Three-index conditions on a few orbitals: isocyanic acid (HNCO), (10e, 8o)

The model geometry is planar Cs, with these bond lengths in Å: C–N 1.21; C–O 1.16; N–H 0.99. Angles: N–C–O 180°, H–N–C 133°. H is the Coulomb Hamiltonian of 10 electrons in the 8 natural orbitals of a ¹A′ CASSCF/cc-pVDZ solution, with 6 inner orbitals (6 a′) kept full. This finite model is defined by its integrals in double precision, and its lower bounds say nothing about the continuum.

Orbitals (Cs labels; main atomic weights):
1 (a′): σ(N–H); N 2p 41%, H 1s 33%
2 (a″): π(C–N, C–O); O 2p 42%, C 2p 40%
3 (a′): in-plane π(C–N, C–O); C 2p 39%, N 2p 36%
4 (a′): nonbonding; O 2p 55%, N 2p 37%
5 (a″): nonbonding π; N 2p 57%, O 2p 39%
6 (a′): in-plane π*(C–N, C–O); C 2p 57%, O 2p 21%
7 (a″): π*(C–N, C–O); C 2p 55%, N 2p 25%
8 (a′): σ*(N–H); H 1s 57%, N 2p 27%

The determinant Φ with occupations |22222000⟩ lies at −167.7706 hartree. E is H's lowest singlet eigenvalue, in millihartree (mEh) from there, and −E will be called the correlation energy. On which orbitals must T1 and T2′ be imposed to mend the DQG lower bound?

Energy bounds are rounded outwards (lower ones down, upper ones up). The gaps and percentages that follow come from the printed numbers.

⟨H⟩ is linear in the one- and two-electron density matrices (the moments), so its minimum under conditions that every state obeys is a lower bound, here certified in interval arithmetic. The minimizing moments are called the optimum. With annihilators a, occupations n = a†a and their total N, ⟨B†B⟩ ≥ 0 for any linear combination B of monomials aa (D), a†a† (Q) or a†a (G). For aaa (T1) or a†aa (T2), the three-electron terms cancel in ⟨B†B + BB†⟩ ≥ 0. T2′ is ⟨B†B + CC†⟩ ≥ 0, where C is of type a†aa and B adds single annihilators to it. The moments are spin-invariant, and obey the sum rules ⟨X(N − 10)⟩ = ⟨XS_z⟩ = 0 for X = 1 or a†a.

Full CI (606 ¹A′ functions) gives a state Ψ with the leading weights |22222000⟩ 0.934, |22211110⟩ 0.017, |22220020⟩ 0.0090, |22202200⟩ 0.0087, |21122110⟩ 0.0062, |02222002⟩ 0.0045 and occupations 1.984, 1.983, 1.981, 1.958, 1.957, 0.060, 0.060, 0.016. Ψ proves E ≤ −106.329 and is numerically exact, so a lower bound's gap to that is its own slack. DQG gives E ≥ −115.54 in 0.3 s, a gap of 9.211 mEh, or 8.7% of the correlation energy.

Restricted to k orbitals, T1 and T2′ are matrices with one row for each operator, or k(2k² − k + 1) spin-adapted rows. The DQG optimum, with (uncertified) occupations 1.981, 1.979, 1.978, 1.954, 1.952, 0.066, 0.069, 0.021, violates them by over 10⁻⁵ on 6 of the 28 pairs, 37 of the 56 triples and 68 of the 70 quadruples of orbitals. An eigenvalue is the least value of a condition's mean square over B with coefficients of norm 1. Each line below adds the conditions on one of the most violated sets to DQG, or on all sets of a size at once, as separate matrices.
orbitals | rows | lowest eigenvalue | E ≥ | DQG gap closed
{1,7} | 14 | −0.0017 | −115.52 | 0.2%
{5,8} | 14 | −0.0016 | −115.53 | 0.1%
{1,7,8} | 48 | −0.0027 | −115.31 | 2.5%
{1,6,8} | 48 | −0.0025 | −115.31 | 2.5%
{1,5,8} | 48 | −0.0024 | −115.46 | 0.9%
{1,5,7,8} | 116 | −0.0042 | −114.98 | 6.1%
{1,4,6,8} | 116 | −0.0038 | −115.11 | 4.7%
{1,3,7,8} | 116 | −0.0032 | −115.13 | 4.5%
{1,4,7,8} | 116 | −0.0031 | −115.18 | 3.9%
all pairs | 392 | – | −115.48 | 0.7%
all triples | 2688 | – | −115.05 | 5.3%
all quadruples | 8120 | – | −113.82 | 19%

Now grow the best of those quadruples, 1 [σ(N–H)], 5 [nonbonding π], 7 [π*(C–N, C–O)] and 8 [σ*(N–H)], by adding each time the orbital that exposes the lowest eigenvalue. The DQG optimum violates T1 on the set. For B = a₈↑a₅↓a₁↑ (braces are anticommutators), {B†, B} = n₁↑n₅↓n₈↑ + (1−n₁↑)(1−n₅↓)(1−n₈↑) = 1 − n₁↑ − n₅↓ − n₈↑ + n₁↑n₅↓ + n₁↑n₈↑ + n₅↓n₈↑ has the mean 0.0011 in Ψ, but −0.0010 in that optimum.
The DQG optimum violates T2′ on the set. For B = a†₇↓a₈↑a₁↓, {B†, B} = n₁↓(1−n₇↓)n₈↑ + (1−n₁↓)n₇↓(1−n₈↑) = n₇↓ − n₁↓n₇↓ + n₁↓n₈↑ − n₇↓n₈↑ has the mean 0.0021 in Ψ, but −0.0013 in that optimum. With 116 rows on {1,5,7,8} (0.3 s), E ≥ −114.98: 6.1% of the DQG gap is closed.

Adding orbital 2, 3, 4 or 6 would expose an eigenvalue of −0.0016, −0.0014, −0.0020 or −0.0027, so 6 [in-plane π*(C–N, C–O)] is next. The previous optimum violates T2′ on the enlarged set. Take B₁ = a†₁↑a₈↑a₆↑ and B₂ = a†₆↓a₈↑a₁↓.
rounded mean of | Ψ | optimum
{B₁†, B₁} = (1−n₁↑)n₆↑n₈↑ + n₁↑(1−n₆↑)(1−n₈↑) = n₁↑ − n₁↑n₆↑ − n₁↑n₈↑ + n₆↑n₈↑ | 0.9626 | 0.9640
{B₂†, B₂} = n₁↓(1−n₆↓)n₈↑ + (1−n₁↓)n₆↓(1−n₈↑) | 0.0028 | 0.0000
{B₁†, B₂} = [n₈↑ + (1−n₈↑)]a†₆↑a†₆↓a₁↓a₁↑ = a†₆↑a†₆↓a₁↓a₁↑ | −0.0129 | −0.0278
In the last column B₂ has a mean square of about zero, which by Cauchy–Schwarz leaves no room for such a cross term. For B = B₁ + 22B₂, ⟨B†B + BB†⟩ = 0.9640 + 484×0.0000 − 44×0.0278 = −0.2592, against 1.7502 in Ψ. With 230 rows on {1,5,6,7,8} (0.4 s), E ≥ −114.54: 11% of the DQG gap is closed.

Adding orbital 2, 3 or 4 would expose an eigenvalue of −0.0018, −0.0018 or −0.0032, so 4 [nonbonding] is next. The previous optimum violates T1 on the enlarged set. Take B₁ = a₈↑a₆↑a₁↑ and B₂ = a₈↑a₆↑a₄↑.
rounded mean of | Ψ | optimum
{B₁†, B₁} = n₁↑n₆↑n₈↑ + (1−n₁↑)(1−n₆↑)(1−n₈↑) = 1 − n₁↑ − n₆↑ − n₈↑ + n₁↑n₆↑ + n₁↑n₈↑ + n₆↑n₈↑ | 0.00043 | 0.00095
{B₂†, B₂} = n₄↑n₆↑n₈↑ + (1−n₄↑)(1−n₆↑)(1−n₈↑) | 0.00046 | 0.00047
{B₁†, B₂} = [n₆↑n₈↑ − (1−n₆↑)(1−n₈↑)]a†₁↑a₄↑ = −(1 − n₆↑ − n₈↑)a†₁↑a₄↑ | 0.00012 | 0.00105
In the last column the cross term's size exceeds the Cauchy–Schwarz limit √(0.00095×0.00047) = 0.00067. For B = B₁ − B₂, ⟨B†B + BB†⟩ = 0.00095 + 0.00047 − 2×0.00105 = −0.00068, against 0.00065 in Ψ.
The previous optimum violates T2′ on the enlarged set. Take B₁ = a†₄↓a₆↑a₁↓ and B₂ = a†₁↑a₆↑a₄↑.
rounded mean of | Ψ | optimum
{B₁†, B₁} = n₁↓(1−n₄↓)n₆↑ + (1−n₁↓)n₄↓(1−n₆↑) = n₄↓ − n₁↓n₄↓ + n₁↓n₆↑ − n₄↓n₆↑ | 0.01688 | 0.01608
{B₂†, B₂} = (1−n₁↑)n₄↑n₆↑ + n₁↑(1−n₄↑)(1−n₆↑) | 0.00135 | 0.00079
{B₁†, B₂} = [n₆↑ + (1−n₆↑)]a†₁↑a†₁↓a₄↓a₄↑ = a†₁↑a†₁↓a₄↓a₄↑ | 0.00175 | 0.00405
In the last column the cross term's size exceeds the Cauchy–Schwarz limit √(0.01608×0.00079) = 0.00356. For B = B₁ − 4B₂, ⟨B†B + BB†⟩ = 0.01608 + 16×0.00079 − 8×0.00405 = −0.00368, against 0.02448 in Ψ. With 402 rows on {1,4,5,6,7,8} (0.7 s), E ≥ −114.03: 16% of the DQG gap is closed.

Adding orbital 2 or 3 would expose an eigenvalue of −0.0030 or −0.0043, so 3 [in-plane π(C–N, C–O)] is next. The previous optimum violates T1 on the enlarged set. Take B₁ = a₈↓a₆↑a₄↑ and B₂ = a₈↓a₆↑a₃↑.
rounded mean of | Ψ | optimum
{B₁†, B₁} = n₄↑n₆↑n₈↓ + (1−n₄↑)(1−n₆↑)(1−n₈↓) = 1 − n₄↑ − n₆↑ − n₈↓ + n₄↑n₆↑ + n₄↑n₈↓ + n₆↑n₈↓ | 0.00082 | 0.00188
{B₂†, B₂} = n₃↑n₆↑n₈↓ + (1−n₃↑)(1−n₆↑)(1−n₈↓) | 0.00101 | 0.00139
{B₁†, B₂} = [n₆↑n₈↓ − (1−n₆↑)(1−n₈↓)]a†₄↑a₃↑ = −(1 − n₆↑ − n₈↓)a†₄↑a₃↑ | −0.00011 | −0.00203
In the last column the cross term's size exceeds the Cauchy–Schwarz limit √(0.00188×0.00139) = 0.00162. For B = B₁ + B₂, ⟨B†B + BB†⟩ = 0.00188 + 0.00139 − 2×0.00203 = −0.00079, against 0.00161 in Ψ.
The previous optimum violates T2′ on the enlarged set. Take B₁ = a†₄↓a₆↑a₃↑, B₂ = a†₃↓a₆↑a₄↑ and B₃ = a†₈↓a₈↑a₆↑.
rounded mean of | Ψ | optimum
{B₁†, B₁} = n₃↑(1−n₄↓)n₆↑ + (1−n₃↑)n₄↓(1−n₆↑) = n₄↓ − n₃↑n₄↓ + n₃↑n₆↑ − n₄↓n₆↑ | 0.0102 | 0.0115
{B₂†, B₂} = (1−n₃↓)n₄↑n₆↑ + n₃↓(1−n₄↑)(1−n₆↑) | 0.0047 | 0.0056
{B₃†, B₃} = n₆↑n₈↑(1−n₈↓) + (1−n₆↑)(1−n₈↑)n₈↓ | 0.0021 | 0.0021
{B₁†, B₂} = −[n₆↑ + (1−n₆↑)]a†₃↑a†₃↓a₄↓a₄↑ = −a†₃↑a†₃↓a₄↓a₄↑ | −0.0060 | −0.0079
{B₁†, B₃} = −[n₆↑ + (1−n₆↑)]a†₃↑a†₈↓a₈↑a₄↓ = −a†₃↑a†₈↓a₈↑a₄↓ | 0.0000 | −0.0010
{B₂†, B₃} = −[n₆↑ + (1−n₆↑)]a†₄↑a†₈↓a₈↑a₃↓ = −a†₄↑a†₈↓a₈↑a₃↓ | 0.0000 | −0.0010
For B = 2B₁ + 3B₂ + 2B₃, the last column gives ⟨B†B + BB†⟩ = 4×0.0115 + 9×0.0056 + 4×0.0021 − 12×0.0079 − 8×0.0010 − 12×0.0010 = −0.0100, against 0.0195 in Ψ. With 644 rows on {1,3,4,5,6,7,8} (1.8 s), E ≥ −111.36: 45% of the DQG gap is closed.

Orbital 2 [π(C–N, C–O)] comes last. With 968 rows on {1,2,3,4,5,6,7,8} (4.8 s), E ≥ −106.643: 97% of the DQG gap is closed, and 0.314 mEh (0.30% of the correlation energy) is left.

Leaving one orbital out loses part of the full gain, from DQG to T1 and T2′ on all orbitals:
orbital | occupation in Ψ | E ≥ | share of the full gain lost
1 [σ(N–H)] | 1.984 | −112.31 | 64%
2 [π(C–N, C–O)] | 1.983 | −111.36 | 53%
3 [in-plane π(C–N, C–O)] | 1.981 | −112.40 | 65%
4 [nonbonding] | 1.958 | −112.00 | 60%
5 [nonbonding π] | 1.957 | −111.74 | 57%
6 [in-plane π*(C–N, C–O)] | 0.060 | −111.93 | 59%
7 [π*(C–N, C–O)] | 0.060 | −112.05 | 61%
8 [σ*(N–H)] | 0.016 | −111.48 | 54%